Bottom of the lowest band, from local energies, in a body-centred tetragonal lattice with space group I422

A particle in the infinite continuum has H = −∇² + V, where

V = −2.5 C₁ + 3 C₂
C₁ = cos x cos z + cos y cos z
C₂ = sin 2x sin y sin z − sin x sin 2y sin z

The coordinates are the phases bᵢ·r of the conventional cell's reciprocal basis, so ∇² = ∂x² + ∂y² + 1.5∂z², with energies in units of ħ²b₁²/2m. Reciprocal vectors G = (h, j, l) have integer entries with h + j + l even, and |G|² = h² + j² + 1.5l². Bound the least energy E₀, which is measured from V's mean.

Bounds are rounded outwards (lower ones down, upper ones up). Percentages come from the printed numbers.

Term by term V ≥ −(2.5×2 + 3×2) = −11, and subdividing the cell proves V ≥ v = −5.01. To improve on E₀ ≥ −5.01, write H = (∇ + ∇S)†·(∇ + ∇S) + ε, with S real and periodic. Here ε = V + ∇²S − |∇S|² is the local energy of exp(−S). The first term is nonnegative and annihilates exp(−S), so min ε ≤ E₀ ≤ max ε (Barta).

Build S from C₁ and C₂. Each symmetrized wave C below has −∇²C = tC, so its coefficient in ∇Cᵢ·∇Cⱼ is that in CᵢCⱼ times (tᵢ + tⱼ − t)/2.

wave | t | size at most
C₁ | 2.5 | 2
C₂ | 6.5 | 2
C₃ = cos x cos y | 2 | 1
C₄ = cos 2x + cos 2y | 4 | 2
C₅ = cos 2z | 6 | 1
C₆ = cos x cos y cos 2z | 8 | 1
C₇ = cos 3x cos y + cos x cos 3y | 10 | 2
C₈ = cos 2x cos 2z + cos 2y cos 2z | 10 | 2
C₉ = cos 4x + cos 4y | 16 | 2
C₁₀ = cos 3x cos y cos 2z + cos x cos 3y cos 2z | 16 | 2
C₁₁ = sin 3x sin y sin 2z − sin x sin 3y sin 2z | 16 | 2
C₁₂ = cos 3x cos 3y | 18 | 1
C₁₃ = cos 4x cos 2y + cos 2x cos 4y | 20 | 2
C₁₄ = cos 4x cos 2z + cos 4y cos 2z | 22 | 2
C₁₅ = cos 3x cos 3y cos 2z | 24 | 1
C₁₆ = cos 4x cos 2y cos 2z + cos 2x cos 4y cos 2z | 26 | 2

C₁² = 1/2 + C₃ + (1/4) C₄ + (1/2) C₅ + C₆ + (1/4) C₈, so |∇C₁|² = 5/4 + (3/2) C₃ + (1/8) C₄ − (1/4) C₅ − (3/2) C₆ − (5/8) C₈
C₁C₂ = (1/4) C₁₁, so ∇C₁·∇C₂ = −(7/8) C₁₁
C₂² = 1/4 − (1/4) C₃ − (1/8) C₄ − (1/4) C₅ + (1/4) C₆ + (1/4) C₇ + (1/8) C₈ − (1/8) C₉ − (1/4) C₁₀ − (1/4) C₁₂ + (1/8) C₁₃ + (1/8) C₁₄ + (1/4) C₁₅ − (1/8) C₁₆, so |∇C₂|² = 13/8 − (11/8) C₃ − (9/16) C₄ − (7/8) C₅ + (5/8) C₆ + (3/8) C₇ + (3/16) C₈ + (3/16) C₉ + (3/8) C₁₀ + (5/8) C₁₂ − (7/16) C₁₃ − (9/16) C₁₄ − (11/8) C₁₅ + (13/16) C₁₆

For S = s₁C₁ + s₂C₂, ε has mean −1.25 s₁² − 1.625 s₂², and its terms include C₁ times −2.5 − 2.5 s₁ and C₂ times 3 − 6.5 s₂.

The coefficients −1 and 6/13 would make ∇²S cancel V. Tuned for a term-by-term estimate, S = −0.44 C₁ + 0.46 C₂ gives
ε = −0.58585 − 1.4 C₁ + 0.01 C₂ + 0.00055 C₃ + 0.094825 C₄ + 0.23355 C₅ + 0.15815 C₆ − 0.07935 C₇ + 0.081325 C₈ − 0.039675 C₉ − 0.07935 C₁₀ − 0.3542 C₁₁ − 0.13225 C₁₂ + 0.092575 C₁₃ + 0.119025 C₁₄ + 0.29095 C₁₅ − 0.171925 C₁₆.
The waves add up to at most 5.860 in size, so E₀ ≥ −6.45, which is no better than v.

Tuned for the true minimum, S = −0.53 C₁ + 0.31 C₂ gives
ε = −0.5072875 − 1.175 C₁ + 0.985 C₂ − 0.2892125 C₃ + 0.01894375 C₄ + 0.1543125 C₅ + 0.3612875 C₆ − 0.0360375 C₇ + 0.15754375 C₈ − 0.01801875 C₉ − 0.0360375 C₁₀ − 0.287525 C₁₁ − 0.0600625 C₁₂ + 0.04204375 C₁₃ + 0.05405625 C₁₄ + 0.1321375 C₁₅ − 0.07808125 C₁₆.
At (0, 0, 0), ε ≈ −2.35, and subdivision proves −2.51 ≤ ε ≤ 2.4 everywhere.

Since min ε is concave in S, it can be maximized numerically, and then proved by subdivision. The listed waves join S in order of their terms' sizes in the last ε above. The shortfall is measured from the upper end of −1.4812 ≤ E₀ ≤ −1.4811, which Ritz's method and a Schur complement give in 548 fully symmetric functions (the ground state is positive, so it has that symmetry).

waves in S | rounded coefficients of C₁, C₂ | E₀ ≥ | relative shortfall | time
C₁ and C₂ | −0.54, 0.31 | −2.51 | 69% | 0.1 s
+ C₆, C₁₁ | −0.68, 0.34 | −2.21 | 49% | 0.4 s
+ C₃, C₈, C₁₆ | −0.70, 0.35 | −1.71 | 15% | 0.6 s
+ C₅, C₇, C₁₃, C₁₄, C₁₅ | −0.72, 0.35 | −1.69 | 14% | 0.8 s
+ C₄, C₉, C₁₀, C₁₂ | −0.71, 0.37 | −1.67 | 13% | 0.7 s
+ 16 more from the previous row's ε | −0.80, 0.37 | −1.578 | 6.5% | 1.4 s

Add one wave to C₁ and C₂ and optimize again, for six of the 14 others. C₃ with a rounded coefficient of −0.28 gives E₀ ≥ −1.98 (removing 52% of the shortfall), C₅ with 0.080 gives −2.18 (32%), C₆ with 0.072 gives −2.21 (29%), C₈ with 0.034 gives −2.23 (27%) and C₁₆ with 0.0087 gives −2.42 (8.7%). C₁₁ removes little or nothing.

Second-order perturbation theory gives −2.5²×(1/2)/2.5 − 3²×(1/4)/6.5 ≈ −1.596, which is provably too low, by about 7.8% of |E₀|.